Testing seven moments of three qubits

X, Y, Z are Pauli matrices. Does any state have these means?
  (a) ⟨Z₂⟩ = 0.1, ⟨Z₃⟩ = −0.5, ⟨X₁X₂⟩ = 0.3, ⟨Z₁X₃⟩ = −0.8, ⟨Z₂Z₃⟩ = −0.4, ⟨X₁X₂Z₃⟩ = −0.5, ⟨Y₁X₂Y₃⟩ = 0.8
  (b) ⟨Z₂⟩ = 0.6, ⟨Z₃⟩ = −0.1, ⟨X₁X₂⟩ = −0.2, ⟨Z₁X₃⟩ = 1, ⟨Z₂Z₃⟩ = 0.4, ⟨X₁X₂Z₃⟩ = 0.6, ⟨Y₁X₂Y₃⟩ = 0.6
  (c) ⟨Z₂⟩ = −0.3, ⟨Z₃⟩ = 0.7, ⟨X₁X₂⟩ = −0.3, ⟨Z₁X₃⟩ = 0.5, ⟨Z₂Z₃⟩ = −0.2, ⟨X₁X₂Z₃⟩ = −0.9, ⟨Y₁X₂Y₃⟩ = −0.5
  (d) ⟨Z₂⟩ = 0.3, ⟨Z₃⟩ = 0, ⟨X₁X₂⟩ = −0.1, ⟨Z₁X₃⟩ = 0.1, ⟨Z₂Z₃⟩ = 0.8, ⟨X₁X₂Z₃⟩ = 0, ⟨Y₁X₂Y₃⟩ = −0.9

(a) For A = x₁·iY₁ + x₂·X₁X₃ + x₃·X₂X₃ + x₄·iX₂Y₃ + x₅·Y₂Y₃ with real x, every state has ⟨A†A⟩ = xᵀMx ≥ 0. Here Mᵢⱼ is the real part of ⟨Oᵢ†Oⱼ⟩, for the operators O in A:
  M₁₁ = 1; M₁₂ = −⟨Z₁X₃⟩; M₁₃ = 0; M₁₄ = ⟨Y₁X₂Y₃⟩; M₁₅ = 0
  M₂₂ = 1; M₂₃ = ⟨X₁X₂⟩; M₂₄ = −⟨X₁X₂Z₃⟩; M₂₅ = 0
  M₃₃ = 1; M₃₄ = −⟨Z₃⟩; M₃₅ = −⟨Z₂Z₃⟩
  M₄₄ = 1; M₄₅ = ⟨Z₂⟩
  M₅₅ = 1
With the given numbers, M = [[1, 0.8, 0, 0.8, 0], [0.8, 1, 0.3, 0.5, 0], [0, 0.3, 1, 0.5, 0.4], [0.8, 0.5, 0.5, 1, 0.1], [0, 0, 0.4, 0.1, 1]]. No principal 2 × 2 minor is negative. Completing squares,
  10xᵀMx = (2/5)(5x₁ + 4x₂ + 4x₄)² + (1/10)(4x₃ + x₄ + 10x₅)² + (1/90)(18x₂ + 15x₃ − 7x₄)² + (1/5310)(177x₃ + 173x₄)² − (949/354)x₄².

The squared forms are independent, so a negative coefficient makes xᵀMx negative for some x, and no state has these means. For example, A = 2iY₁ − X₁X₃ + X₂X₃ − 2iX₂Y₃ demands 10 + 4⟨Z₁X₃⟩ − 8⟨Y₁X₂Y₃⟩ − 2⟨X₁X₂⟩ − 4⟨X₁X₂Z₃⟩ + 4⟨Z₃⟩ ≥ 0, but 10 + 4·(−0.8) − 8·0.8 − 2·0.3 − 4·(−0.5) + 4·(−0.5) = −0.2.

(b) With the given numbers, M = [[1, −1, 0, 0.6, 0], [−1, 1, −0.2, −0.6, 0], [0, −0.2, 1, 0.1, −0.4], [0.6, −0.6, 0.1, 1, 0.6], [0, 0, −0.4, 0.6, 1]]. Completing squares,
  10xᵀMx = (2/5)(5x₁ − 5x₂ + 3x₄)² + (2/5)(−2x₃ + 3x₄ + 5x₅)² + (1/70)(17x₃ + 14x₄)² + (1/20930)(−140x₂ + 299x₃)² − (280/299)x₂².

No state has these means: A = 3iY₁ + 3X₁X₃ + X₂X₃ − iX₂Y₃ + Y₂Y₃ demands 21 − 18⟨Z₁X₃⟩ − 6⟨Y₁X₂Y₃⟩ + 6⟨X₁X₂⟩ + 6⟨X₁X₂Z₃⟩ + 2⟨Z₃⟩ − 2⟨Z₂Z₃⟩ − 2⟨Z₂⟩ ≥ 0, but 21 − 18 − 6·0.6 + 6·(−0.2) + 6·0.6 + 2·(−0.1) − 2·0.4 − 2·0.6 = −0.4.

(c) With the given numbers, M = [[1, −0.5, 0, −0.5, 0], [−0.5, 1, −0.3, 0.9, 0], [0, −0.3, 1, −0.7, 0.2], [−0.5, 0.9, −0.7, 1, −0.3], [0, 0, 0.2, −0.3, 1]]. Completing squares,
  10xᵀMx = (5/2)(2x₁ − x₂ − x₄)² + (1/10)(2x₃ − 3x₄ + 10x₅)² + (1/30)(15x₂ − 6x₃ + 13x₄)² + (1/870)(−114x₃ + 29x₄)² − (948/145)x₃².

No state has these means: A = 2X₁X₃ − X₂X₃ − 3iX₂Y₃ − Y₂Y₃ demands 15 − 4⟨X₁X₂⟩ + 12⟨X₁X₂Z₃⟩ − 6⟨Z₃⟩ − 2⟨Z₂Z₃⟩ + 6⟨Z₂⟩ ≥ 0, but 15 − 4·(−0.3) + 12·(−0.9) − 6·0.7 − 2·(−0.2) + 6·(−0.3) = −0.2.

(d) With the given numbers, M = [[1, −0.1, 0, −0.9, 0], [−0.1, 1, −0.1, 0, 0], [0, −0.1, 1, 0, −0.8], [−0.9, 0, 0, 1, 0.3], [0, 0, −0.8, 0.3, 1]]. Completing squares,
  10xᵀMx = (1/10)(10x₁ − x₂ − 9x₄)² + (1/10)(−x₂ + 10x₃ − 8x₅)² + (1/90)(−4x₂ + 15x₄ + 18x₅)² + (1/77940)(866x₂ − 21x₄)² − (1049/1732)x₄².

No state has these means: A = 3iY₁ − 2X₂X₃ + 3iX₂Y₃ − 2Y₂Y₃ demands 26 + 18⟨Y₁X₂Y₃⟩ + 12⟨Z₃⟩ − 8⟨Z₂Z₃⟩ − 12⟨Z₂⟩ ≥ 0, but 26 + 18·(−0.9) − 8·0.8 − 12·0.3 = −0.2.